Raising a lower bound with T1 and T2 operators, a few at a time: two empty orbitals and three lone pairs of nitrosyl fluoride with its O–N bond stretched to 2.35 Å

Nitrosyl fluoride (FNO, SMILES O=NF), with its O–N bond stretched from 1.14 to 2.35 Å. It lies in the xy plane. We keep 6 electrons in 5 localized RHF/cc-pVDZ orbitals, and freeze the other 18. Filled in the mean field: 1 = s(N), 2 = p(N), 3 = pz(O). Empty: 4 = pz(N), 5 = p(O).

Let a_p and b_p remove an up and a down electron from orbital p, and E_pq = a_p†a_q + b_p†b_q. Then H = Σ h_pq E_pq + ½ Σ (pq|rs) (E_pq E_rs − δ_qr E_ps) is defined by these rounded integrals, with h_pq = h_qp and (pq|rs) = (qp|rs) = (rs|pq). Any others are set to zero. That can drop small repulsion integrals. With that and the rounding, this H is only a model of the active space. Energies are in millihartree.
h11 = −3383, h22 = −2918, h33 = −2284, h44 = −2857, h55 = −2353, h12 = 65, h15 = 64, h25 = −76, h34 = −24
(11|11) = 726, (11|22) = 668, (11|33) = 230, (11|44) = 671, (11|55) = 261, (22|22) = 693, (22|33) = 237, (22|44) = 627, (22|55) = 271, (33|33) = 796, (33|44) = 216, (33|55) = 711, (44|44) = 704, (44|55) = 243, (55|55) = 785
(12|12) = 133, (14|14) = 130, (15|15) = 9, (24|24) = 34, (25|25) = 27, (34|34) = 2, (35|35) = 39, (45|45) = 2
(11|12) = 2, (11|15) = −39, (11|25) = 75, (11|34) = 16, (22|12) = 7, (22|15) = −31, (22|25) = 78, (22|34) = 14, (33|12) = −37, (33|15) = 21, (33|25) = −69, (33|34) = −28, (44|12) = 5, (44|15) = −35, (44|25) = 72, (44|34) = 17, (55|12) = −44, (55|15) = 21, (55|25) = −74, (55|34) = −22
(12|15) = 20, (12|25) = 2, (13|14) = 5, (13|35) = 2, (14|23) = −2, (14|24) = 3, (14|45) = −10, (15|25) = −11, (15|34) = −2, (23|24) = 2, (23|35) = −6, (24|45) = 6, (25|34) = 6, (35|45) = −2

E₀ is the lowest energy of this finite-basis H for N↑ = 3 up and N↓ = 3 down electrons. Write u_p = a_p†a_p and d_p = b_p†b_p for the occupations. ⟨H⟩ is linear in the moments, the expectation values of normal-ordered products, which make up the reduced density matrices (RDMs). As H is real, we can take the state to be real, so that a product and its adjoint have the same moment. We also average every state over exchanging up and down, so that ⟨d1⟩ = ⟨u1⟩ and so on. Minimizing ⟨H⟩ over all values of the moments that meet a chosen set of necessary conditions is a semidefinite program, and gives a lower bound (the variational 2-RDM method, or bootstrap).

The N-representability conditions that we impose are:
- Sum rules: ⟨(N↑ − 3)X⟩ = ⟨(N↓ − 3)X⟩ = 0, where X is 1, a_p†a_q or b_p†b_q.
- The square O†O has ⟨O†O⟩ ≥ 0 for every real combination O of the operators in a chosen basis, so that their moment matrix ⟨A†B⟩ is positive semidefinite. It has a block for each way of changing N↑ and N↓, up to exchanging them: a†a (with b†b and 1), a†b, aa, ba, a†a†, a†b†, a and a†. Complete blocks give the P (pair), Q (hole pair) and G (particle–hole) conditions.

For a cubic operator O, the three-body terms cancel in the anticommutator {O†, O} = O†O + OO†, which we take as its square. So ⟨{O†, O}⟩ ≥ 0 is one more condition on the same moments (Erdahl). Cubic operators in the basis get blocks of their own, with entries ⟨{A†, B}⟩. The blocks are a†aa (with b†ba) and b†aa, which if complete give the T2 condition, and aaa and baa, which give T1. As in the T2′ condition, block a†aa can also take linear operators L′ and L″, through ⟨(O + L′)†(O + L′) + (O + L″)(O + L″)†⟩ ≥ 0. We still write this as ⟨{O†, O}⟩, counting L′ and L″ among O's terms and marking them, as in a1′ and a1″.

This H is small enough to diagonalize, so we do that first. To make a trial state, we take the main kets of the exact lowest state, and optimize and round their amplitudes. This trial state, which we don't normalize, gives an upper bound. In its kets, pq creates the singlet pair a_p†b_q† + a_q†b_p†, and pp creates a_p†b_p†.
ψ = 200|11 25 34⟩ + 95|11 24 35⟩ − 81|11 22 34⟩ + 20|11 25 33⟩ − 18|11 22 33⟩ + 16|11 34 55⟩ − 6|11 44 55⟩ − 5|11 25 44⟩ + 4|11 22 44⟩ + 4|13 22 45⟩ + 3|11 33 55⟩ − 3|14 23 55⟩ + 3|22 34 55⟩ + |12 34 55⟩ + |14 22 35⟩
Its energy is U ≈ −10879.311. The orbitals hold 2.00, 1.10, 1.01, 0.99 and 0.90 electrons. By the gap we mean U minus the lower bound, and by a gain or loss a rise or fall of the lower bound. We also use E₀ to judge our progress and decide when to stop.

We start with every linear and quadratic operator in the basis. The bound is then −10883.05.

At each step we look for single operators or small groups that would rule out the current minimizer, and shortlist them, mainly by cheap estimates that use ψ. We try each candidate by solving again, and keep the one that raises the bound most per operator. Those that we show or work through are picked afterwards: the winner, and a sample that favours large gains and violations. Choices are made before rounding, and ties or very near ties are broken arbitrarily. Gains, losses and computed bounds follow from the rounded gaps, so a very small gain or loss shows as zero. Moments, matrix entries, weights and other diagnostics are each rounded from unrounded values, so they can disagree in the last digits, or show as zero when small. Numbers are computed in floating point unless they are called proved. Proved bounds are rounded outwards, and the windows between them come from the printed numbers. By the minimizer we mean the optimal moments, taken near their analytic centre if they aren't unique.

The dual solution is a certificate: it writes ⟨H⟩ as the bound plus nonnegative terms, such as weighted squares. A term's slack is its value in ψ, so the slacks add up to the gap and show where the bound, or ψ, falls short. In a tight certificate, an operator's square can therefore have a large weight only if the operator nearly annihilates ψ. A certificate's split into squares isn't unique, so squares that we quote in different places can come from different splits.

Step 1. The gap is 3.74. We try 12 candidates, and show 4.
Terms with most slack, taking at most one from each block: the square of a1†b1 + 0.85 a5†b2 − 0.76 a1†b5 − 0.59 a2†b2 + … with weight 17 has 1.2; the square of a1†a2 − b1†b2 − 0.61 a5†a2 + 0.61 b5†b2 + … with weight 8.0 has 0.43.
Gains from some candidates: a3†a5a2 and b3†b2a5 → 0.35; b2†a3a2 and b5†a5a3 → 0.15; b2†a4a2 and b3†a4a3 → 0.35; b3a5a2 and b2a5a3 → 0.35.
A larger group can help where its members can't. So when progress is slow, we may also add many of a block's operators at once, and repeatedly drop those that the certificate needs least. Of the groups along the way that are small enough for one step (never over 14) and keep over 15% of the gain that the pruning starts with, we take the one that gains most per operator. Blocks that are hardly violated or lack fewer than four operators are left out. A dash means that the operators added gain too little to be worth pruning, or that pruning left no such group. In block a†aa the pruning starts from only 64 of the missing operators.
block | lowest eigenvalue if complete | missing operators | gain from all | group left by pruning | its gain | per operator
a†aa | −0.17 | 185 | 3.55 | u2a4, b2†b4a2, b3†b5a2, d3a4, b3†b2a5, b5†b2a3, a4′, a3″ | 1.36 | 0.17
b†aa | −0.11 | 50 | 3.25 | b2†a3a2, b3†a4a3, b5†a5a3, b5†a5a4 | 1.13 | 0.28
baa | −0.11 | 50 | 3.22 | b5a3a2, b3a5a2, b2a5a3 | 1.28 | 0.43
We keep b5a3a2, b3a5a2 and b2a5a3.

If a square averages to −v at the minimizer, forcing it up to zero should raise the bound by about kv²/2, where k is its stiffness. A new operator often gains more than that, since it allows other squares too. One extra solve gives the stiffness of every square: 1/k = gᵀ(∇²Φ)⁻¹g, where g is the gradient of that average with respect to the independent moments, and Φ = −μ Σ log det is the interior-point solver's barrier, summed over the blocks and scalar inequalities, at the central path's point with μ = gap/200.

Step 2. The gap is 2.462. We try 30 candidates, and show 11.
Slack in each block or other part of the certificate, leaving out any that rounds to zero: a†a 1.09, a†b 0.52, ba 0.20, a†a† 0.03, a†b† 0.42, baa 0.20.
Terms with most slack: the square of a1†b1 − 0.87 a1†b5 + 0.39 a2†b5 − 0.37 a4†b3 + … with weight 21 has 0.40; the square of u5 + d5 − 0.6 u2 − 0.6 d2 + … with weight 26 has 0.35; the square of b3a5a2 + 0.86 b5a3a2 + 0.07 b2a5a3 with weight 26 has 0.20.
(a) The minimizer has ⟨a2†a5†a4a3⟩ = 0.04 (0.00 in ψ; coefficient 0 in ⟨H⟩) and ⟨u3u4⟩ = 0.051 (0.067 in ψ). For A = b3a4a3 and B = b3a5a2,
⟨{A†, A}⟩ = 1 − 2⟨u3⟩ − ⟨u4⟩ + ⟨u3u4⟩ + ⟨u3d3⟩ + ⟨u3d4⟩ = 0.000
⟨{A†, B}⟩ = ⟨a2†a5†a4a3⟩ = 0.044, ⟨{B†, B}⟩ = 1 − ⟨u2⟩ − ⟨u3⟩ − ⟨u5⟩ + ⟨u2u5⟩ + ⟨u2d3⟩ + ⟨u3d5⟩ = 0.10
So O = A − 0.4B has ⟨{O†, O}⟩ = −0.019, against 0.021 in ψ.
Adding b3a4a3 would give the enlarged matrix the lowest eigenvalue −0.020, whose eigenvector's square has stiffness 440, which suggests a gain of 0.088. It gains 0.145.
(b) The minimizer has ⟨a2†b3†b4a5⟩ = −0.156 (−0.03 in ψ; coefficient 24 in ⟨H⟩, counting every term with this moment), ⟨u2⟩ = 0.548, ⟨u5⟩ = 0.45, ⟨u2u4⟩ = 0.344, ⟨u2d4⟩ = 0.191, ⟨u3d4⟩ = 0.44, ⟨u3d5⟩ = 0.15, ⟨u4u5⟩ = 0.10 and ⟨u4d4⟩ = 0.000. For O = b2†b4a4 − 0.2 b5†b4a3,
⟨{O†, O}⟩ = [⟨u2⟩ − ⟨u2u4⟩ − ⟨u2d4⟩ + ⟨u4d4⟩] + 0.04[⟨u5⟩ + ⟨u3d4⟩ − ⟨u3d5⟩ − ⟨u4u5⟩] + 0.4⟨a2†b3†b4a5⟩ = 0.013 + 0.026 − 0.062 = −0.023, against 0.019 in ψ.
Adding b2†b4a4 and b5†b4a3 would give eigenvalue −0.022 and stiffness 650, so we expect 0.16. They gain 0.197, though neither helps alone.
(c) The minimizer has ⟨a2†b3†b4a5⟩ = −0.16 (−0.03 in ψ; coefficient 24 in ⟨H⟩). For A = b5a3a2, B = b2a5a3 and C = b5a5a4,
⟨{A†, A}⟩ = 1 − ⟨u2⟩ − ⟨u3⟩ − ⟨u5⟩ + ⟨u2u3⟩ + ⟨u2d5⟩ + ⟨u3d5⟩ = 0.193
⟨{A†, B}⟩ = −⟨a2†b5†b2a5⟩ = −0.339, ⟨{B†, B}⟩ = 1 − ⟨u2⟩ − ⟨u3⟩ − ⟨u5⟩ + ⟨u2d3⟩ + ⟨u2d5⟩ + ⟨u3u5⟩ = 0.598
⟨{A†, C}⟩ = ⟨a2†a3†a5a4⟩ = 0.058, ⟨{B†, C}⟩ = ⟨a2†b3†b4a5⟩ = −0.156, ⟨{C†, C}⟩ = 1 − ⟨u4⟩ − 2⟨u5⟩ + ⟨u4u5⟩ + ⟨u4d5⟩ + ⟨u5d5⟩ = 0.058
So O = A + 0.8B + 0.8C has ⟨{O†, O}⟩ = −0.036, against 0.062 in ψ.
Adding b5a5a4 would give eigenvalue −0.017 and stiffness 390, so we expect 0.056. It gains 0.289.
Gains from other candidates: b3†a5a4 and b4†a4a2 → 0.226; b3†a5a4 and b5†a5a2 → 0.140; b5†a4a3 → 0.031; b2a3a2 → 0.002; b3a3a2, b5a5a2 and b4a5a3 → 0.274; b5a4a2 → 0.035; b4a5a2 → 0.039; b4a4a3 → 0.082.
We keep b5a5a4, which takes three electrons from pz(N) and p(O). The new certificate has b5a5a4 in the square of b3a5a2 + 0.87 b5a3a2 + 0.46 b5a5a4 + 0.14 b2a5a3, with weight 24.

Step 3. The gap is 2.173. We try 28 candidates, and show 10.
(a) The minimizer has ⟨a2†b2†b4a3⟩ = −0.030 (0.000 in ψ; coefficient 8 in ⟨H⟩) and ⟨d2a3†a4⟩ = 0.06 (0.02 in ψ; coefficient 56 in ⟨H⟩). For A = b4a4a3, B = b2a4a2 and C = b2a3a2,
⟨{A†, A}⟩ = 1 − ⟨u3⟩ − 2⟨u4⟩ + ⟨u3u4⟩ + ⟨u3d4⟩ + ⟨u4d4⟩ = 0.000
⟨{A†, B}⟩ = ⟨a2†b2†b4a3⟩ = −0.030, ⟨{B†, B}⟩ = 1 − 2⟨u2⟩ − ⟨u4⟩ + ⟨u2u4⟩ + ⟨u2d2⟩ + ⟨u2d4⟩ = 0.049
⟨{A†, C}⟩ = −⟨a2†b2†b4a4⟩ = −0.005, ⟨{B†, C}⟩ = −⟨a3†a4⟩ + ⟨u2a3†a4⟩ + ⟨d2a3†a4⟩ = 0.044, ⟨{C†, C}⟩ = 1 − 2⟨u2⟩ − ⟨u3⟩ + ⟨u2u3⟩ + ⟨u2d2⟩ + ⟨u2d3⟩ = 0.06
So O = A + 0.6B − 0.3C has ⟨{O†, O}⟩ = −0.026, against 0.020 in ψ.
Adding b2a3a2, b2a4a2 and b4a4a3 would give eigenvalue −0.032 and stiffness 580, so we expect 0.30. They gain 0.533, and separately they gain 0.089, 0.001 and 0.104.
(b) The minimizer has ⟨a2†b3†b5a4⟩ = −0.068 (−0.02 in ψ; coefficient 0 in ⟨H⟩), ⟨u3⟩ = 0.508, ⟨u5⟩ = 0.453, ⟨u2u5⟩ = 0.061, ⟨u2d5⟩ = 0.388, ⟨u3d4⟩ = 0.431, ⟨u3d5⟩ = 0.155, ⟨u4u5⟩ = 0.092 and ⟨u5d5⟩ = 0.005. For O = b3†a5a4 − 0.5 b5†a5a2,
⟨{O†, O}⟩ = [⟨u3⟩ − ⟨u3d4⟩ − ⟨u3d5⟩ + ⟨u4u5⟩] + 0.25[⟨u5⟩ + ⟨u2u5⟩ − ⟨u2d5⟩ − ⟨u5d5⟩] + ⟨a2†b3†b5a4⟩ = 0.014 + 0.030 − 0.068 = −0.024, against 0.022 in ψ.
Adding b3†a5a4 and b5†a5a2 would give eigenvalue −0.020 and stiffness 1100, so we expect 0.22. They gain 0.163, though neither helps alone.
(c) The minimizer has ⟨a2†b3†b5a4⟩ = −0.07 (−0.02 in ψ; coefficient 0 in ⟨H⟩). For A = b5a5a4, B = b3a5a2 and C = b5a4a2,
⟨{A†, A}⟩ = 1 − ⟨u4⟩ − 2⟨u5⟩ + ⟨u4u5⟩ + ⟨u4d5⟩ + ⟨u5d5⟩ = 0.058
⟨{A†, B}⟩ = ⟨a2†b3†b5a4⟩ = −0.068, ⟨{B†, B}⟩ = 1 − ⟨u2⟩ − ⟨u3⟩ − ⟨u5⟩ + ⟨u2u5⟩ + ⟨u2d3⟩ + ⟨u3d5⟩ = 0.120
⟨{A†, C}⟩ = ⟨a2†a5⟩ − ⟨u4a2†a5⟩ − ⟨d5a2†a5⟩ = −0.143, ⟨{B†, C}⟩ = ⟨a3†b5†b4a5⟩ = 0.013, ⟨{C†, C}⟩ = 1 − ⟨u2⟩ − ⟨u4⟩ − ⟨u5⟩ + ⟨u2u4⟩ + ⟨u2d5⟩ + ⟨u4d5⟩ = 0.59
So O = A + 0.5B + 0.2C has ⟨{O†, O}⟩ = −0.011, against 0.039 in ψ.
Adding b5a4a2 would give eigenvalue −0.010 and stiffness 470, so we expect 0.024. It gains 0.058.
Gains from other candidates: a2†a4a3 and b5†b3a3 → 0.169; b2†a3a2, b4†a4a3 and b5†a5a3 → 0.071; b2a3a2 → 0.089; b3a3a2 and b5a4a3 → 0.167; b4a5a2 → 0.005; b3a4a3 → 0.167; b4a4a3 → 0.104.
We keep b2a3a2, b2a4a2 and b4a4a3.

Step 4. The gap is 1.640. We try 28 candidates, and show 6.
(a) The minimizer has ⟨d2a3†a4⟩ = 0.041 (0.017 in ψ; coefficient 56 in ⟨H⟩) and ⟨u2a3†a4⟩ = 0.049 (0.034 in ψ; coefficient 48 in ⟨H⟩). For A = b2a3a2, B = b5a3a2, C = b5a5a3 and D = b2a4a2,
⟨{A†, A}⟩ = 1 − 2⟨u2⟩ − ⟨u3⟩ + ⟨u2u3⟩ + ⟨u2d2⟩ + ⟨u2d3⟩ = 0.056
⟨{A†, B}⟩ = −⟨a2†a5⟩ + ⟨d2a2†a5⟩ + ⟨d3a2†a5⟩ = −0.0804, ⟨{B†, B}⟩ = 1 − ⟨u2⟩ − ⟨u3⟩ − ⟨u5⟩ + ⟨u2u3⟩ + ⟨u2d5⟩ + ⟨u3d5⟩ = 0.175
⟨{A†, C}⟩ = −⟨a2†b2†b5a5⟩ = 0.0170, ⟨{B†, C}⟩ = ⟨a2†a5⟩ − ⟨u3a2†a5⟩ − ⟨d5a2†a5⟩ = −0.0770, ⟨{C†, C}⟩ = 1 − ⟨u3⟩ − 2⟨u5⟩ + ⟨u3u5⟩ + ⟨u3d5⟩ + ⟨u5d5⟩ = 0.049
⟨{A†, D}⟩ = −⟨a3†a4⟩ + ⟨u2a3†a4⟩ + ⟨d2a3†a4⟩ = 0.022, ⟨{B†, D}⟩ = ⟨a2†b4†b3a5⟩ = 0.006, ⟨{C†, D}⟩ = 0, ⟨{D†, D}⟩ = 1 − 2⟨u2⟩ − ⟨u4⟩ + ⟨u2u4⟩ + ⟨u2d2⟩ + ⟨u2d4⟩ = 0.051
So O = A + 0.8B + 0.8C − 0.5D has ⟨{O†, O}⟩ = −0.015, against 0.011 in ψ.
Adding b5a5a3 would give eigenvalue −0.0082 and stiffness 6500, so we expect 0.22. It gains 0.217.
(b) The minimizer has ⟨a2†b3†b5a4⟩ = −0.049 (−0.017 in ψ; coefficient 0 in ⟨H⟩). For A = b3†a5a4 and B = b5†a5a2,
⟨{A†, A}⟩ = ⟨u3⟩ − ⟨u3d4⟩ − ⟨u3d5⟩ + ⟨u4u5⟩ = 0.010
⟨{A†, B}⟩ = −⟨a2†b3†b5a4⟩ = 0.049, ⟨{B†, B}⟩ = ⟨u5⟩ + ⟨u2u5⟩ − ⟨u2d5⟩ − ⟨u5d5⟩ = 0.124
So O = A − 0.4B has ⟨{O†, O}⟩ = −0.0094, against 0.014 in ψ.
Adding b3†a5a4 and b5†a5a2 would give eigenvalue −0.0083 and stiffness 2300, so we expect 0.079. They gain 0.074, though neither helps alone.
Gains from other candidates: b2†a5a2 and b4†a3a2 → 0.070; b5a4a2 → 0.185; b3a4a3 → 0.021; b2a5a4 → 0.183.
We keep b5a5a3, which takes three electrons from pz(O) and p(O). The new certificate has b5a5a3 in the square of b2a3a2 + 0.7 b5a5a3 − 0.39 b4a4a3 + 0.31 b5a3a2 + …, with weight 25.

Step 5. The gap is 1.423. We try 28 candidates, and show 8.
add | lowest eigenvector of the enlarged matrix | eigenvalue −v | eigenvector's square in ψ | k | kv²/2 | gain
b3†a5a2, b4†a5a2 | 0.7 b4†a5a2 − 0.7 b3†a5a2 | −0.013 | 0.0002 | 2000 | 0.17 | 0.146
b3†a5a4, b4†a4a2 | b3†a5a4 + 0.2 b4†a4a2 | −0.0059 | 0.013 | 3800 | 0.066 | 0.065
b5†a4a3 | b5†a4a3 | −0.0014 | 0.00007 | 32000 | 0.031 | 0.038
b5a4a2 | 0.5 b5a5a4 + 0.4 b5a5a3 + 0.4 b4a4a3 + 0.3 b5a4a2 + … | −0.015 | 0.0054 | 430 | 0.048 | 0.151
b4a5a2 | 0.7 b4a4a3 − 0.4 b4a5a2 − 0.4 b2a3a2 + 0.2 b2a5a3 + … | −0.020 | 0.011 | 120 | 0.024 | 0.079
b5a5a2, b3a5a4 | b5a5a2 − 0.2 b3a5a4 | −0.0079 | 0.0067 | 390 | 0.012 | 0.022
b3a4a3 | 0.7 b3a4a3 − 0.4 b3a5a2 + 0.4 b5a3a2 + 0.4 b2a5a3 + … | −0.057 | 0.0005 | 18 | 0.029 | 0.192
b2a5a4 | 0.7 b4a4a3 + 0.5 b2a5a4 − 0.4 b5a5a4 − 0.3 b2a4a2 + … | −0.026 | 0.0049 | 120 | 0.041 | 0.253
We keep b2a5a4, which takes three electrons from p(N), pz(N) and p(O). To see why b5a5a4 and b2a5a4 go together, note that (b5a5a4)†|11 22 34⟩ = −(b2a5a4)†|11 25 34⟩. These kets have amplitudes −81 and 200 in ψ, so they cancel in the adjoint of b5a5a4 − 0.41 b2a5a4. Its square averages to 0.017 in ψ, against 0.053 for b5a5a4 alone. The new certificate has b2a5a4 in the square of b5a5a4 − 0.79 b2a5a4 + 0.72 b2a4a2 + 0.35 b2a3a2 + …, with weight 22, and its cross terms with b2a5a4 supply −12 of the coefficient −24 of ⟨a2†a3†a5a4⟩ in ⟨H⟩.

Step 6. The gap is 1.170. We try 25 candidates, and show 6.
Slack by part: a†a 0.24, a†b 0.09, ba 0.11, a†a† 0.01, a†b† 0.31, baa 0.41.
Terms with most slack: the square of b3a5a2 + 0.85 b5a3a2 + 0.75 b5a5a4 + 0.55 b2a4a2 + … with weight 30 has 0.32; the square of a1†b1† + 0.23 a1†b2† + 0.23 a2†b1† + 0.22 a2†b2† + … with weight 546 has 0.14.
(a) The minimizer has ⟨a2†b3†b5a4⟩ = −0.044 (−0.017 in ψ; coefficient 0 in ⟨H⟩). For A = b4†a3a2 and B = b2†a5a2,
⟨{A†, A}⟩ = ⟨u4⟩ + ⟨u2u3⟩ − ⟨u2d4⟩ − ⟨u3d4⟩ = 0.0094
⟨{A†, B}⟩ = −⟨a2†b3†b5a4⟩ = 0.044, ⟨{B†, B}⟩ = ⟨u2⟩ + ⟨u2u5⟩ − ⟨u2d2⟩ − ⟨u2d5⟩ = 0.120
So O = A − 0.4B has ⟨{O†, O}⟩ = −0.0066, against 0.014 in ψ.
Adding b2†a5a2 and b4†a3a2 would give eigenvalue −0.0060 and stiffness 3200, so we expect 0.058. They gain 0.052, though neither helps alone.
(b) The minimizer has ⟨a2†b4†b5a4⟩ = −0.043 (−0.068 in ψ; coefficient 24 in ⟨H⟩) and ⟨a2†a5⟩ = −0.156 (−0.149 in ψ; coefficient −304 in ⟨H⟩). For A = b2a5a4, B = b4a5a2 and C = b5a5a4,
⟨{A†, A}⟩ = 1 − ⟨u2⟩ − ⟨u4⟩ − ⟨u5⟩ + ⟨u2d4⟩ + ⟨u2d5⟩ + ⟨u4u5⟩ = 0.178
⟨{A†, B}⟩ = ⟨a2†b4†b2a4⟩ = −0.149, ⟨{B†, B}⟩ = 1 − ⟨u2⟩ − ⟨u4⟩ − ⟨u5⟩ + ⟨u2u5⟩ + ⟨u2d4⟩ + ⟨u4d5⟩ = 0.121
⟨{A†, C}⟩ = −⟨a2†a5⟩ + ⟨d4a2†a5⟩ + ⟨d5a2†a5⟩ = 0.080, ⟨{B†, C}⟩ = ⟨a2†b4†b5a4⟩ = −0.043, ⟨{C†, C}⟩ = 1 − ⟨u4⟩ − 2⟨u5⟩ + ⟨u4u5⟩ + ⟨u4d5⟩ + ⟨u5d5⟩ = 0.055
So O = A + 0.9B − 0.6C has ⟨{O†, O}⟩ = −0.022, against 0.0080 in ψ.
Adding b4a5a2 would give eigenvalue −0.017 and stiffness 660, so we expect 0.10. It gains 0.113.
Gains from other candidates: b2†a3a2, b4†a4a3 and b5†a5a3 → 0.101; b3†a5a4 and b5†a5a2 → 0.049; b5a4a2 and b4a5a2 → 0.180; b3a4a3 → 0.034.
We keep b4a5a2, which takes three electrons from p(N), pz(N) and p(O).

Step 7. The gap is 1.057. We try 23 candidates, and show 6.
(a) The minimizer has ⟨a2†b5†b4a3⟩ = 0.015 (0.000 in ψ; coefficient 0 in ⟨H⟩) and ⟨a2†b5†b2a5⟩ = 0.329 (0.314 in ψ; coefficient 54 in ⟨H⟩). For A = b3a4a3, B = b5a3a2 and C = b2a5a3,
⟨{A†, A}⟩ = 1 − 2⟨u3⟩ − ⟨u4⟩ + ⟨u3u4⟩ + ⟨u3d3⟩ + ⟨u3d4⟩ = 0
⟨{A†, B}⟩ = −⟨a2†b5†b3a4⟩ = −0.0030, ⟨{B†, B}⟩ = 1 − ⟨u2⟩ − ⟨u3⟩ − ⟨u5⟩ + ⟨u2u3⟩ + ⟨u2d5⟩ + ⟨u3d5⟩ = 0.183
⟨{A†, C}⟩ = ⟨a2†b5†b4a3⟩ = 0.015, ⟨{B†, C}⟩ = −⟨a2†b5†b2a5⟩ = −0.329, ⟨{C†, C}⟩ = 1 − ⟨u2⟩ − ⟨u3⟩ − ⟨u5⟩ + ⟨u2d3⟩ + ⟨u2d5⟩ + ⟨u3u5⟩ = 0.595
So O = A − 0.8B − 0.5C has ⟨{O†, O}⟩ = −0.0075, against 0.0043 in ψ.
Adding b3a4a3 would give eigenvalue −0.0065 and stiffness 270, so we expect 0.006. It gains 0.035.
(b) The minimizer has ⟨a4†b5†b4a5⟩ = 0.24 (0.28 in ψ; coefficient 4 in ⟨H⟩) and ⟨a2†b5†b2a5⟩ = 0.329 (0.314 in ψ; coefficient 54 in ⟨H⟩). For A = b2a5a4, B = b4a5a2 and C = b5a4a2,
⟨{A†, A}⟩ = 1 − ⟨u2⟩ − ⟨u4⟩ − ⟨u5⟩ + ⟨u2d4⟩ + ⟨u2d5⟩ + ⟨u4u5⟩ = 0.1827
⟨{A†, B}⟩ = ⟨a2†b4†b2a4⟩ = −0.1475, ⟨{B†, B}⟩ = 1 − ⟨u2⟩ − ⟨u4⟩ − ⟨u5⟩ + ⟨u2u5⟩ + ⟨u2d4⟩ + ⟨u4d5⟩ = 0.121
⟨{A†, C}⟩ = −⟨a2†b5†b2a5⟩ = −0.329, ⟨{B†, C}⟩ = ⟨a4†b5†b4a5⟩ = 0.242, ⟨{C†, C}⟩ = 1 − ⟨u2⟩ − ⟨u4⟩ − ⟨u5⟩ + ⟨u2u4⟩ + ⟨u2d5⟩ + ⟨u4d5⟩ = 0.595
So O = A + 0.5B + 0.34C has ⟨{O†, O}⟩ = −0.0072, against 0.0033 in ψ.
Adding b5a4a2 would give eigenvalue −0.0088 and stiffness 670, so we expect 0.026. It gains 0.067.
(c) The minimizer has ⟨a2†b3†b5a4⟩ = −0.041 (−0.017 in ψ; coefficient 0 in ⟨H⟩) and ⟨u3d4⟩ = 0.434 (0.428 in ψ). For A = b4†a3a2 and B = b2†a5a2,
⟨{A†, A}⟩ = ⟨u4⟩ + ⟨u2u3⟩ − ⟨u2d4⟩ − ⟨u3d4⟩ = 0.0075
⟨{A†, B}⟩ = −⟨a2†b3†b5a4⟩ = 0.041, ⟨{B†, B}⟩ = ⟨u2⟩ + ⟨u2u5⟩ − ⟨u2d2⟩ − ⟨u2d5⟩ = 0.121
So O = A − 0.3B has ⟨{O†, O}⟩ = −0.0062, against 0.0078 in ψ.
Adding b2†a5a2 and b4†a3a2 would give eigenvalue −0.0055 and stiffness 3800, so we expect 0.057. They gain 0.056, though neither helps alone.
Gains from other candidates: b3†a5a4, b4†a3a2 and b5†a5a2 → 0.093; b4a5a1 → 0.013; b3a3a2, b2a4a3 and b5a4a3 → 0.101.
We keep b5a4a2, which takes three electrons from p(N), pz(N) and p(O). Note that (b2a5a4)†|11 25 34⟩ = −(b5a4a2)†|11 25 34⟩ and (b2a5a4)†|11 24 35⟩ = (b5a4a2)†|11 25 34⟩. In ψ, |11 25 34⟩ and |11 24 35⟩ have amplitudes 200 and 95, so they cancel in the adjoint of b2a5a4 + 0.53 b5a4a2. Its square averages to 0.0010 in ψ, against 0.17 for b2a5a4 alone. The new certificate has b5a4a2 in the square of b2a5a4 + 0.82 b2a3a2 + 0.5 b5a5a3 + 0.28 b5a4a2 + …, with weight 19, and its cross terms with b5a4a2 supply 9.1 of the coefficient 24 of ⟨a2†b3†b4a5⟩ in ⟨H⟩.

Step 8. The gap is 0.990. We try 24 candidates, and show 8.
(a) The minimizer has ⟨a2†b3†b5a4⟩ = −0.042 (−0.017 in ψ; coefficient 0 in ⟨H⟩). For A = b4†a3a2 and B = b2†a5a2,
⟨{A†, A}⟩ = ⟨u4⟩ + ⟨u2u3⟩ − ⟨u2d4⟩ − ⟨u3d4⟩ = 0.0081
⟨{A†, B}⟩ = −⟨a2†b3†b5a4⟩ = 0.042, ⟨{B†, B}⟩ = ⟨u2⟩ + ⟨u2u5⟩ − ⟨u2d2⟩ − ⟨u2d5⟩ = 0.124
So O = A − 0.3B has ⟨{O†, O}⟩ = −0.0059, against 0.0078 in ψ.
Adding b2†a5a2 and b4†a3a2 would give eigenvalue −0.0053 and stiffness 3700, so we expect 0.052. They gain 0.049, though neither helps alone.
(b) The minimizer has ⟨a2†b3†b4a5⟩ = −0.08 (−0.03 in ψ; coefficient 24 in ⟨H⟩) and ⟨u2d3⟩ = 0.413 (0.417 in ψ). For A = b3a3a2, B = b3a4a2 and C = b4a5a3,
⟨{A†, A}⟩ = 1 − ⟨u2⟩ − 2⟨u3⟩ + ⟨u2u3⟩ + ⟨u2d3⟩ + ⟨u3d3⟩ = 0.0081
⟨{A†, B}⟩ = −⟨a3†a4⟩ + ⟨u2a3†a4⟩ + ⟨d3a3†a4⟩ = 0.057, ⟨{B†, B}⟩ = 1 − ⟨u2⟩ − ⟨u3⟩ − ⟨u4⟩ + ⟨u2u4⟩ + ⟨u2d3⟩ + ⟨u3d4⟩ = 0.64
⟨{A†, C}⟩ = −⟨a2†b3†b4a5⟩ = 0.081, ⟨{B†, C}⟩ = 0, ⟨{C†, C}⟩ = 1 − ⟨u3⟩ − ⟨u4⟩ − ⟨u5⟩ + ⟨u3u5⟩ + ⟨u3d4⟩ + ⟨u4d5⟩ = 0.64
So O = A − 0.1B − 0.1C has ⟨{O†, O}⟩ = −0.0067, against 0.0029 in ψ.
Adding b3a3a2, b3a4a2 and b4a5a3 would give eigenvalue −0.0071 and stiffness 5100, so we expect 0.13. They gain 0.139, though none of them helps alone.
(c) The minimizer has ⟨a2†b3†b4a5⟩ = −0.08 (−0.03 in ψ; coefficient 24 in ⟨H⟩) and ⟨u3d4⟩ = 0.4317 (0.4285 in ψ). For A = b3†a5a4, B = b3†a5a3 and C = b4†a4a2,
⟨{A†, A}⟩ = ⟨u3⟩ − ⟨u3d4⟩ − ⟨u3d5⟩ + ⟨u4u5⟩ = 0.0085
⟨{A†, B}⟩ = −⟨d3a3†a4⟩ + ⟨u5a3†a4⟩ = −0.057, ⟨{B†, B}⟩ = ⟨u3⟩ + ⟨u3u5⟩ − ⟨u3d3⟩ − ⟨u3d5⟩ = 0.64
⟨{A†, C}⟩ = ⟨a2†b3†b4a5⟩ = −0.081, ⟨{B†, C}⟩ = 0, ⟨{C†, C}⟩ = ⟨u4⟩ + ⟨u2u4⟩ − ⟨u2d4⟩ − ⟨u4d4⟩ = 0.64
So O = A + 0.1B + 0.1C has ⟨{O†, O}⟩ = −0.0063, against 0.0030 in ψ.
Adding b3†a5a3, b3†a5a4 and b4†a4a2 would give eigenvalue −0.0067 and stiffness 5100, so we expect 0.11. They gain 0.125, though none of them helps alone.
Gains from other candidates: b3†a5a3, b3†a5a4 and b4†a3a2 → 0.133; b4a2a1 → 0.010; b4a5a1 → 0.016; b3a3a2 and b5a4a3 → 0.050; b3a4a3 → 0.025.
We keep b3a3a2, b3a4a2 and b4a5a3. Note that b3a3a2|11 25 33⟩ = b3a4a2|11 25 34⟩. These kets have amplitudes 20 and 200 in ψ, so they cancel in b3a3a2 − 0.1 b3a4a2. Its square averages to 0.0025 in ψ, against 0.0058 for b3a3a2 alone. The new certificate has b3a4a2 in the square of b3a3a2 − 0.09 b4a5a3 − 0.08 b3a4a2, with weight 40.

Step 9. The gap is 0.851. We try 31 candidates, and show 9.
(a) The minimizer has ⟨u3⟩ = 0.5064 (0.5038 in ψ) and ⟨a2†b3†b5a4⟩ = −0.030 (−0.017 in ψ; coefficient 0 in ⟨H⟩). For A = b3a3a2, B = b5a4a3 and C = b3a4a2,
⟨{A†, A}⟩ = 1 − ⟨u2⟩ − 2⟨u3⟩ + ⟨u2u3⟩ + ⟨u2d3⟩ + ⟨u3d3⟩ = 0.00942
⟨{A†, B}⟩ = −⟨a2†b3†b5a4⟩ = 0.02988, ⟨{B†, B}⟩ = 1 − ⟨u3⟩ − ⟨u4⟩ − ⟨u5⟩ + ⟨u3u4⟩ + ⟨u3d5⟩ + ⟨u4d5⟩ = 0.1220
⟨{A†, C}⟩ = −⟨a3†a4⟩ + ⟨u2a3†a4⟩ + ⟨d3a3†a4⟩ = 0.0537, ⟨{B†, C}⟩ = ⟨a2†b3†b5a3⟩ = 0.064, ⟨{C†, C}⟩ = 1 − ⟨u2⟩ − ⟨u3⟩ − ⟨u4⟩ + ⟨u2u4⟩ + ⟨u2d3⟩ + ⟨u3d4⟩ = 0.640
So O = A − 0.2B − 0.06C has ⟨{O†, O}⟩ = −0.00026, against 0.0025 in ψ.
Adding b5a4a3 would give eigenvalue −0.00030 and stiffness 7500, so we expect less than 0.001. It gains 0.001.
(b) The minimizer has ⟨u3u4⟩ = 0.061 (0.067 in ψ) and ⟨u3⟩ = 0.5064 (0.5038 in ψ). For A = b3a4a3, B = b4a5a2, C = b2a5a4 and D = b2a5a3,
⟨{A†, A}⟩ = 1 − 2⟨u3⟩ − ⟨u4⟩ + ⟨u3u4⟩ + ⟨u3d3⟩ + ⟨u3d4⟩ = 0.0001
⟨{A†, B}⟩ = 0, ⟨{B†, B}⟩ = 1 − ⟨u2⟩ − ⟨u4⟩ − ⟨u5⟩ + ⟨u2u5⟩ + ⟨u2d4⟩ + ⟨u4d5⟩ = 0.1225
⟨{A†, C}⟩ = −⟨a2†b5†b3a3⟩ = 0.0020, ⟨{B†, C}⟩ = ⟨a2†b4†b2a4⟩ = −0.1470, ⟨{C†, C}⟩ = 1 − ⟨u2⟩ − ⟨u4⟩ − ⟨u5⟩ + ⟨u2d4⟩ + ⟨u2d5⟩ + ⟨u4u5⟩ = 0.1788
⟨{A†, D}⟩ = ⟨a2†b5†b4a3⟩ = 0.004, ⟨{B†, D}⟩ = ⟨a2†b3†b2a4⟩ = −0.016, ⟨{C†, D}⟩ = −⟨a3†a4⟩ + ⟨d2a3†a4⟩ + ⟨u5a3†a4⟩ = −0.016, ⟨{D†, D}⟩ = 1 − ⟨u2⟩ − ⟨u3⟩ − ⟨u5⟩ + ⟨u2d3⟩ + ⟨u2d5⟩ + ⟨u3u5⟩ = 0.59
So O = A − 0.7B − 0.6C − 0.04D has ⟨{O†, O}⟩ = −0.0024, against 0.00061 in ψ.
Adding b3a4a3 would give eigenvalue −0.0017 and stiffness 19000, so we expect 0.027. It gains 0.036.
Gains from other candidates: b2†a4a3, b3†a5a4 and b4†a5a4 → 0.016; b4a4a1 → 0.024; b4a3a2 and b2a4a3 → 0.019; b1a4a2 → 0.011; b5a5a2 → 0.033; b5a4a3 and b3a5a4 → 0.043; b1a5a3 → 0.008.
We keep b3a4a3, which takes three electrons from pz(O) and pz(N). The new certificate has b3a4a3 in the square of b3a4a3 − 0.92 b4a5a2 − 0.72 b5a5a4 + 0.44 b4a4a3 + …, with weight 16, and its cross terms with b3a4a3 supply 14 of the coefficient 68 of ⟨d4a3†a4⟩ in ⟨H⟩.

Step 10. The gap is 0.815. We try 31 candidates, and show 11.
(a) The minimizer has ⟨u3⟩ = 0.5065 (0.5038 in ψ) and ⟨a2†a3†a5a4⟩ = 0.029 (0.013 in ψ; coefficient −24 in ⟨H⟩). For A = b3a3a2, B = b3a5a4 and C = b3a4a2,
⟨{A†, A}⟩ = 1 − ⟨u2⟩ − 2⟨u3⟩ + ⟨u2u3⟩ + ⟨u2d3⟩ + ⟨u3d3⟩ = 0.0089
⟨{A†, B}⟩ = ⟨a2†a3†a5a4⟩ = 0.0290, ⟨{B†, B}⟩ = 1 − ⟨u3⟩ − ⟨u4⟩ − ⟨u5⟩ + ⟨u3d4⟩ + ⟨u3d5⟩ + ⟨u4u5⟩ = 0.223
⟨{A†, C}⟩ = −⟨a3†a4⟩ + ⟨u2a3†a4⟩ + ⟨d3a3†a4⟩ = 0.0528, ⟨{B†, C}⟩ = ⟨a2†a5⟩ − ⟨u4a2†a5⟩ − ⟨d3a2†a5⟩ = −0.064, ⟨{C†, C}⟩ = 1 − ⟨u2⟩ − ⟨u3⟩ − ⟨u4⟩ + ⟨u2u4⟩ + ⟨u2d3⟩ + ⟨u3d4⟩ = 0.64
So O = A − 0.16B − 0.1C has ⟨{O†, O}⟩ = −0.00088, against 0.0016 in ψ.
Adding b3a5a4 would give eigenvalue −0.0010 and stiffness 39000, so we expect 0.020. It gains 0.027.
(b) The minimizer has ⟨u1u4⟩ = 0.4928 (0.4959 in ψ) and ⟨u1d4⟩ = 0.4930 (0.4960 in ψ). For A = b4a4a1, B = b3a3a2, C = b3a4a2 and D = b4a5a3,
⟨{A†, A}⟩ = 1 − ⟨u1⟩ − 2⟨u4⟩ + ⟨u1u4⟩ + ⟨u1d4⟩ + ⟨u4d4⟩ = −0.00026
⟨{A†, B}⟩ = 0, ⟨{B†, B}⟩ = 1 − ⟨u2⟩ − 2⟨u3⟩ + ⟨u2u3⟩ + ⟨u2d3⟩ + ⟨u3d3⟩ = 0.0089
⟨{A†, C}⟩ = ⟨a1†b4†b3a2⟩ = 0.0032, ⟨{B†, C}⟩ = −⟨a3†a4⟩ + ⟨u2a3†a4⟩ + ⟨d3a3†a4⟩ = 0.0528, ⟨{C†, C}⟩ = 1 − ⟨u2⟩ − ⟨u3⟩ − ⟨u4⟩ + ⟨u2u4⟩ + ⟨u2d3⟩ + ⟨u3d4⟩ = 0.64
⟨{A†, D}⟩ = ⟨a1†a4†a5a3⟩ = 0.0018, ⟨{B†, D}⟩ = −⟨a2†b3†b4a5⟩ = 0.0542, ⟨{C†, D}⟩ = 0, ⟨{D†, D}⟩ = 1 − ⟨u3⟩ − ⟨u4⟩ − ⟨u5⟩ + ⟨u3u5⟩ + ⟨u3d4⟩ + ⟨u4d5⟩ = 0.64
So O = A + 0.7B − 0.06C − 0.06D has ⟨{O†, O}⟩ = −0.00088, against 0.0016 in ψ.
Adding b4a4a1 would give eigenvalue −0.00058 and stiffness 140000, so we expect 0.024. It gains 0.026.
Gains from other candidates: b2†a4a3 and b5†a4a3 → 0.016; b4†a3a2, b4†a4a2 and b4†a5a4 → 0.012; b4a2a1 → 0.011; b5a4a1 → 0.013; b3a5a1 → 0.004; b4a3a2 and b2a4a3 → 0.020; b4a4a2 → 0.016; b5a4a3 and b3a5a4 → 0.050; b3a5a3 → 0.004.
We keep b3a5a4, which takes three electrons from pz(O), pz(N) and p(O).

Step 11. The gap is 0.788. We try 29 candidates, and show 6.
Slack by part: a†a 0.14, a†b 0.06, ba 0.02, a†a† 0.02, a†b† 0.31, baa 0.24.
add | eigenvector | −v | in ψ | k | kv²/2 | gain
b2†a4a3, b5†a4a3 | 0.7 b2†a4a3 + 0.7 b5†a4a3 | −0.00047 | <0.000001 | 46000 | 0.005 | 0.014
b3a2a1 | 0.5 b2a3a2 + 0.5 b5a3a2 + 0.5 b5a5a3 − 0.016 b3a2a1 + … | −0.00010 | 0.00085 | 290000 | 0.001 | 0.005
b5a3a1 | 0.7 b3a5a2 − 0.4 b2a5a3 − 0.3 b5a5a4 + 0.03 b5a3a1 + … | −0.00013 | 0.00033 | 34000 | <0.001 | 0.003
b1a4a1 | 0.6 b4a5a2 + 0.6 b4a4a3 + 0.6 b2a5a4 − 0.023 b1a4a1 + … | −0.00026 | 0.00036 | 400000 | 0.014 | 0.019
b4a4a1 | 0.8 b4a4a1 + 0.6 b3a3a2 − 0.05 b3a4a2 − 0.03 b3a5a4 + … | −0.00050 | 0.0011 | 180000 | 0.023 | 0.026
b4a3a2, b2a4a3, b4a5a4 | 0.7 b2a4a3 + 0.5 b4a5a4 + 0.3 b3a3a2 − 0.3 b4a3a2 + … | −0.0050 | 0.0022 | 710 | 0.009 | 0.026
We keep b4a4a1, which takes three electrons from s(N) and pz(N).

Step 12. The gap is 0.762. We try 43 candidates, and show 7.
Gains from some candidates: b2†a4a3 and b5†a4a3 → 0.009; b1a3a1 → 0.019; b5a3a1, b3a5a1 and b4a5a1 → 0.035; b1a4a1 → 0.017; b1a4a2 → 0.011; b4a4a2 → 0.017; b5a4a3 → 0.018.
We again add many operators at once and prune them. In block a†aa the pruning starts from only 64 of the missing operators.
block | lowest eigenvalue if complete | missing operators | gain from all | group left by pruning | its gain | per operator
a†aa | −0.013 | 185 | 0.573 | u2a5, u3a2, a4†a3a2, u4a5, u5a2, d2a2, b2†b5a2, b2†b5a5, b3†b5a3, d3a5, b4†b5a3, b4†b2a4, b4†b5a4, a2″ | 0.032 | 0.0023
b†aa | −0.0061 | 50 | 0.273 | b1†a3a1, b1†a4a1, b1†a3a2, b1†a4a2, b2†a3a1, b2†a4a1, b2†a3a2, b2†a5a3, b3†a4a3, b4†a4a3, b5†a3a2, b5†a4a2, b5†a5a3, b5†a5a4 | 0.114 | 0.0081
baa | −0.0060 | 33 | 0.238 | b4a3a2, b4a4a2 | 0.057 | 0.029
We keep b4a3a2 and b4a4a2.

Step 13. The gap is 0.705. We try 48 candidates, and show 6.
Terms with most slack: the square of a1†b1† + 0.29 a1†b2† + 0.29 a2†b1† + 0.19 a2†b2† + … with weight 577 has 0.12; the square of b3a3a2 + 0.79 b4a4a1 − 0.31 b4a4a2 − 0.08 b3a4a2 + … with weight 69 has 0.12; the square of u3 + d3 + 0.99 u5 − 1.55 + … with weight 282 has 0.09.
Gains from some candidates: b1†a5a1 and b4†a4a1 → 0.001; b2†a3a2, b4†a4a3 and b5†a5a4 → 0.016; b3a2a1 → 0.003; b3a3a1 → 0.018; b1a4a1 → 0.017; b2a4a3 → 0.003.
We again add many operators at once and prune them. In block a†aa the pruning starts from only 64 of the missing operators.
block | lowest eigenvalue if complete | missing operators | gain from all | group left by pruning | its gain | per operator
a†aa | −0.0081 | 185 | 0.516 | u3a2, b2†b5a2, d3a2, b3†b2a3, b3†b2a4, b4†b2a3, b4†b5a3, b4†b2a4, b4†b5a4, b5†b2a2, d5a2, a2′, a5′, a2″ | 0.032 | 0.0023
b†aa | −0.0026 | 50 | 0.217 | b1†a3a1, b1†a4a1, b1†a3a2, b1†a4a2, b2†a3a1, b2†a4a1, b2†a3a2, b2†a4a3, b2†a5a3, b3†a4a3, b4†a4a3, b5†a3a2, b5†a4a2, b5†a5a4 | 0.093 | 0.0066
baa | −0.0025 | 31 | 0.181 | b2a2a1, b4a2a1, b5a2a1, b3a3a1, b5a3a1, b1a4a1, b2a4a1, b2a5a1, b3a5a1, b5a5a1, b5a4a3 | 0.112 | 0.010
We keep b3a3a1, which takes three electrons from s(N) and pz(O).

Step 14. The gap is 0.687. We try 42 candidates, and show 7.
add | eigenvector | −v | in ψ | k | kv²/2 | gain
b2†a5a1, b2†a4a3 | b2†a4a3 + 0.03 b2†a5a1 | −0.00013 | 0.00013 | 96000 | 0.001 | 0.002
b2†a4a3 | b2†a4a3 | −0.000066 | 0.000067 | 110000 | <0.001 | 0.001
b3a2a1 | 0.6 b5a3a2 + 0.5 b2a3a2 + 0.5 b5a5a3 − 0.015 b3a2a1 + … | −0.000082 | 0.00086 | 130000 | <0.001 | 0.003
b4a2a1 | 0.6 b4a5a2 + 0.6 b2a5a4 + 0.3 b5a5a4 + 0.03 b4a2a1 + … | −0.00021 | 0.00070 | 330000 | 0.007 | 0.012
b1a3a1 | 0.6 b3a5a2 + 0.6 b5a3a2 + 0.5 b3a4a3 + 0.021 b1a3a1 + … | −0.00022 | 0.00027 | 640000 | 0.015 | 0.019
b1a4a1 | 0.6 b4a5a2 + 0.6 b2a5a4 + 0.6 b4a4a3 − 0.021 b1a4a1 + … | −0.00022 | 0.00033 | 480000 | 0.012 | 0.018
b2a4a3 | 0.7 b2a4a3 + 0.6 b4a4a2 + 0.2 b4a4a1 − 0.2 b4a3a2 + … | −0.0013 | 0.0033 | 1700 | 0.001 | 0.004
We keep b1a3a1, which takes three electrons from s(N) and pz(O).

Step 15. The gap is 0.668. We try 37 candidates, and show 8.
add | eigenvector | −v | in ψ | k | kv²/2 | gain
b2†a5a1, b2†a4a3 | b2†a4a3 + 0.03 b2†a5a1 | −0.00014 | 0.00014 | 84000 | 0.001 | 0.001
b2†a3a2, b4†a4a3, b5†a4a2 | 0.8 b4†a4a3 + 0.6 b2†a3a2 − 0.1 b5†a4a2 | −0.00029 | 0.00032 | 200000 | 0.008 | 0.009
b5a3a1 | 0.7 b3a5a2 − 0.4 b2a5a3 − 0.4 b3a4a3 + 0.03 b5a3a1 + … | −0.00013 | 0.00028 | 45000 | <0.001 | 0.001
b5a4a1 | 0.5 b4a5a2 − 0.5 b4a4a3 + 0.4 b2a5a4 − 0.025 b5a4a1 + … | −0.00020 | 0.00066 | 470000 | 0.009 | 0.014
b3a5a1 | 0.7 b3a5a2 − 0.4 b2a5a3 − 0.3 b3a4a3 − 0.04 b3a5a1 + … | −0.00028 | 0.00036 | 41000 | 0.002 | 0.003
b4a5a1 | 0.6 b4a5a2 + 0.4 b2a5a4 − 0.3 b4a4a3 − 0.03 b4a5a1 + … | −0.00024 | 0.00074 | 380000 | 0.011 | 0.016
b2a4a3 | 0.7 b2a4a3 + 0.6 b4a4a2 + 0.3 b4a4a1 − 0.2 b4a3a2 + … | −0.0010 | 0.0029 | 2000 | 0.001 | 0.003
b5a4a3 | 0.7 b5a4a3 + 0.5 b4a4a2 + 0.3 b3a3a2 − 0.2 b3a5a4 + … | −0.0011 | 0.0012 | 1400 | 0.001 | 0.001
We keep b4a5a1, which takes three electrons from s(N), pz(N) and p(O).

At step 10 we also tried adding many operators at once and pruning them, but got no better small group. With 22 operators added, the bound is −10879.963 and the gap is 0.652. We stop here, after trying two more steps and undoing them, because they gain little per operator. The first one's best candidate, b1a2a1, b2a2a1, b4a2a1, b5a2a1, b2a3a1, b5a3a1, b1a4a1, b2a4a1, b5a4a1, b2a5a1, b3a5a1, b5a5a1, b1a4a2 and b5a4a3, found by adding many operators at once and pruning them, would gain 0.096, which is only 0.0069 per operator.

To judge what completing one block would gain, we can add up kv²/2 over the negative eigenvectors that it would have at the last minimizer:
block | lowest eigenvalue | Σ kv²/2 | gain
a†aa | −0.0081 | 0.35 | 0.469
b†aa | −0.0024 | 0.13 | 0.177
aaa | 0 | 0 | 0.000
baa | −0.0024 | 0.082 | 0.128
Completing every cubic block would leave a gap of 0.176.

Call an orbital full if it holds over 1.5 electrons in ψ, empty if under 0.5, and otherwise half-full. This is what the bound loses when a whole class of operators is taken out of the basis, leaving aside the constant and any linear operators:
takes electrons from | puts them into | operators | loss
full, full, half-full | – | 1 | 0.019
full, half-full, half-full | – | 3 | 0.054
half-full, half-full, half-full | – | 18 | 3.08

A cheaper search takes the candidate with the highest score per operator at each step, without trying the others. Let −v be the lowest eigenvalue that the candidate's block would have at the minimizer, and s the average in ψ of that eigenvector's square. From the same start, each score picks up to 14 operators, and stops sooner if it finds no candidate that fits. These are its picks, and the gap after each:
By the violation v: b2†a3a2 and b5†a5a3 → 3.59; b4†a4a3 → 2.653; b4†a5a2 → 2.515; b2†a4a2 and b3†a4a3 → 2.344; b2†a5a4 → 1.997; b5†a4a2 → 1.758; b5†a5a4 → 1.191; b5†a3a2 → 0.982; b2†a5a3 → 0.929; b3a3a2 and b5a4a3 → 0.882; b4a3a2 → 0.821.
By the relative violation v/(v + s): b5†a4a3 → 3.72; b4a4a3 → 3.72; b3a4a3 → 3.72; b2†a4a3 → 3.71; b4†a5a3 → 3.66; b3†a4a2 → 3.66; b1a5a3 → 3.66; b2a5a3 → 3.65; b5a3a2 → 3.50; b3a5a2 → 2.261; b2a3a2 → 2.255; b5†a5a2 → 2.244; b3†a3a2 → 2.229; b1†a4a3 → 2.226.
By their product v²/(v + s): b2†a3a2 and b5†a5a3 → 3.59; b2†a4a2 and b3†a4a3 → 3.07; b4†a4a3 → 2.491; b5†a3a2 → 2.108; b4†a5a2 → 2.004; b2†a5a3 → 1.351; b2†a5a4 → 1.084; b5†a5a4 → 0.948; b3a3a2, b3a4a2, b3a5a3 and b4a5a3 → 0.804.
By the estimate kv²/2, capped at gap × v/(v + s): u2a3, b2†b3a2, d2a3 and b5†b3a5 → 3.14; d3a3 → 2.977; u4a3 → 2.804; b3†a4a3 and b5†a5a4 → 2.560; b2†a4a2 → 2.450; b2†b5a4 → 2.292; b3†b4a3 → 2.165; u1a3 → 2.092; b3†b4a4 → 1.961; b3†a5a2 → 1.816.
The search above, which also added many operators at once and pruned them, left 0.851 after 14 operators.

The sum-of-squares certificate for the conditions that we chose, rounded to rational numbers and verified in exact arithmetic, proves E₀ ≥ −10879.963. These are some of its main squares:
weight | operator | slack
359 | u3 + 0.99 u5 + 0.55 d3 − 1.19 + … | 0.07
253 | d5 + 0.98 d3 − 0.62 u4 − 0.75 + … | 0.03
41 | b3a4a3 + 0.77 b3a5a2 + 0.64 b5a3a2 − 0.33 b5a5a4 + … | 0.02
36 | b4a4a3 − 0.87 b4a5a2 − 0.73 b2a5a4 − 0.41 b3a5a2 + … | 0.04
15 | b5a3a2 + 0.43 b2a5a3 + 0.22 b5a5a3 + 0.2 b2a3a2 + … | 0.01
10 | b5a5a3 + 0.86 b2a3a2 + 0.86 b4a5a2 + 0.58 b2a5a4 + … | 0.03
Note that b5a3a2|11 25 34⟩ = −b2a5a3|11 25 34⟩ and b5a3a2|11 24 35⟩ = b2a5a3|11 25 34⟩. In ψ, |11 25 34⟩ and |11 24 35⟩ have amplitudes 200 and 95, so they cancel in b5a3a2 + 0.53 b2a5a3. Its square averages to 0.0010 in ψ, against 0.17 for b5a3a2 alone.

With the trial state, we have proved −10879.963 ≤ E₀ ≤ −10879.310, a window of 0.653. Our earlier diagonalization gave E₀ ≈ −10879.401, so the lower bound is off by 0.562 and the upper by 0.091.